A donor with 49 nuclei, in a field

An electron spin 1/2 has H = 500 Sᶻ + Σ A S·I (model values, MHz) with 1 × ³¹P (I = 1/2, A = 30), 24 × ²⁹Si (I = 1/2, A = 24) and 24 × ²⁹Si (I = 1/2, A = 20). Bound the lowest energy E at M = Sᶻ + Σ Iᶻ = −15, 0 and 17.

Bounds are rounded outwards (lower ones down, upper ones up), and the pieces' minima and the coefficients in Hψ/ψ are rounded down. Gains and percentages come from the printed bounds.

A star of bonds has no sign problem, so by Perron–Frobenius each group's total spin K is maximal in the lowest state, K = (1/2, 12, 12). Give each a piece A S·K + βSᶻ − μm, with m = Sᶻ + Kᶻ. These sum to H − μM if Σβ = 500 + 2μ, and then E ≥ μM + the sum of their minima. Their lower Breit–Rabi levels are −A/4 − μm − ½√(A²(K+½)² + 2Aβm + β²), or AK/2 ± β/2 − μm in the stretched states m = ±(K+½). With μ = 0, β = (123, 206, 171) gives E ≥ −70.803 − 254.067 − 211.399 = −536.269 at every M.

Barta's bound is E ≥ min Hψ/ψ for any ψ > 0, with the off-diagonal elements made negative. View a group as 2K qubits with n up, and take ψ = Π zⁿ. To the diagonal energy, flip-flops add −Σ|A|z(2K − n)/2 with the electron up, and −Σ|A|n/(2z) with it down.

M = −15. The basis state Sᶻ = −1/2, Kᶻ = (1/2, −3, −12) gives E ≤ −(500 + 30×1/2 − 24×3 − 20×12)/2 = −101.5. With μ = −11 the minima are:
  A = 30, β = 10, at m = 0: −7.5 − ½√(30² + 10²) ≥ −23.312
  A = 24, β = 246, at m = −13/2: −6 − 71.5 − ½√(300² − 76752 + 246²) ≥ −213.298
  A = 20, β = 222, at m = −15/2: −5 − 82.5 − ½√(250² − 66600 + 222²) ≥ −193.783
So E ≥ −23.312 − 213.298 − 193.783 + 165 = −265.393. With z = (1.19, 0.767, 0.566), Hψ/ψ is at least:
  electron up, Σn = 9: −396.086 + 32.85n₁ + 21.204n₂ + 15.66n₃, least at (0, 0, 9): −255.146
  electron down, Σn = 10: 21.5 − 27.606n₁ − 27.646n₂ − 27.668n₃, least at (0, 0, 10): −255.18
So E ≥ −255.18 by Barta. Diagonalizing 40 states certifies [−243.514, −243.513], with ⟨Kᶻ⟩ ≈ (−0.20, −6.64, −7.97).

M = 0. The basis state Sᶻ = −1/2, Kᶻ = (1/2, 12, −12) gives E ≤ −(500 + 30×1/2 + 24×12 − 20×12)/2 = −281.5. With μ = −7 the minima are:
  A = 30, β = 27, at m = 0: −7.5 − ½√(30² + 27²) ≥ −27.681
  A = 24, β = 228, at m = 1/2: −6 + 3.5 − ½√(300² + 5472 + 228²) ≥ −194.500
  A = 20, β = 231, at m = −1/2: −5 − 3.5 − ½√(250² − 4620 + 231²) ≥ −175.265
So E ≥ −27.681 − 194.500 − 175.265 = −397.446. With z = (2.1, 2.1, 1.3), Hψ/ψ is at least:
  electron up, Σn = 24: −969.8 + 46.5n₁ + 37.2n₂ + 23n₃, least at (0, 0, 24): −417.8
  electron down, Σn = 25: 21.5 − 22.143n₁ − 17.715n₂ − 17.693n₃, least at (1, 24, 0): −425.803
So E ≥ −425.803 by Barta. Diagonalizing 98 states certifies [−379.674, −379.673], with ⟨Kᶻ⟩ ≈ (0.13, 1.16, −0.95).

M = 17. The basis state Sᶻ = −1/2, Kᶻ = (1/2, 12, 5) gives E ≤ −(500 + 30×1/2 + 24×12 + 20×5)/2 = −451.5. With μ = −5.3 the minima are:
  A = 30, β = 56.4, at m = 0: −7.5 − ½√(30² + 56.4²) ≥ −39.442
  A = 24, β = 208, at m = 17/2: −6 + 45.05 − ½√(300² + 84864 + 208²) ≥ −194.471
  A = 20, β = 225, at m = 15/2: −5 + 39.75 − ½√(250² + 67500 + 225²) ≥ −177.750
So E ≥ −39.442 − 194.471 − 177.750 − 90.1 = −501.763. With z = (7.5, 9.62, 11.7), Hψ/ψ is at least:
  electron up, Σn = 41: −5712.56 + 127.5n₁ + 127.44n₂ + 127n₃, least at (0, 17, 24): −498.08
  electron down, Σn = 42: 21.5 − 17n₁ − 13.248n₂ − 10.855n₃, least at (1, 24, 17): −497.987
So E ≥ −498.08 by Barta. Diagonalizing 32 states certifies [−489.097, −489.096], with ⟨Kᶻ⟩ ≈ (0.41, 9.04, 8.01).

Each bound's distance from the upper end of E's enclosure, relative to that end's gain below the basis state. The last two bounds optimize a log ψ that is quadratic in the n's:
M | gain | pieces | Barta | quadratic, lower | quadratic, upper
−15 | 142.013 | 15% | 8.2% | −243.528 (0.011%) | −243.513 (<0.01%)
0 | 98.173 | 18% | 47% | −379.79 (0.12%) | −379.673 (<0.01%)
17 | 37.596 | 34% | 24% | −489.62 (1.4%) | −489.096 (<0.01%)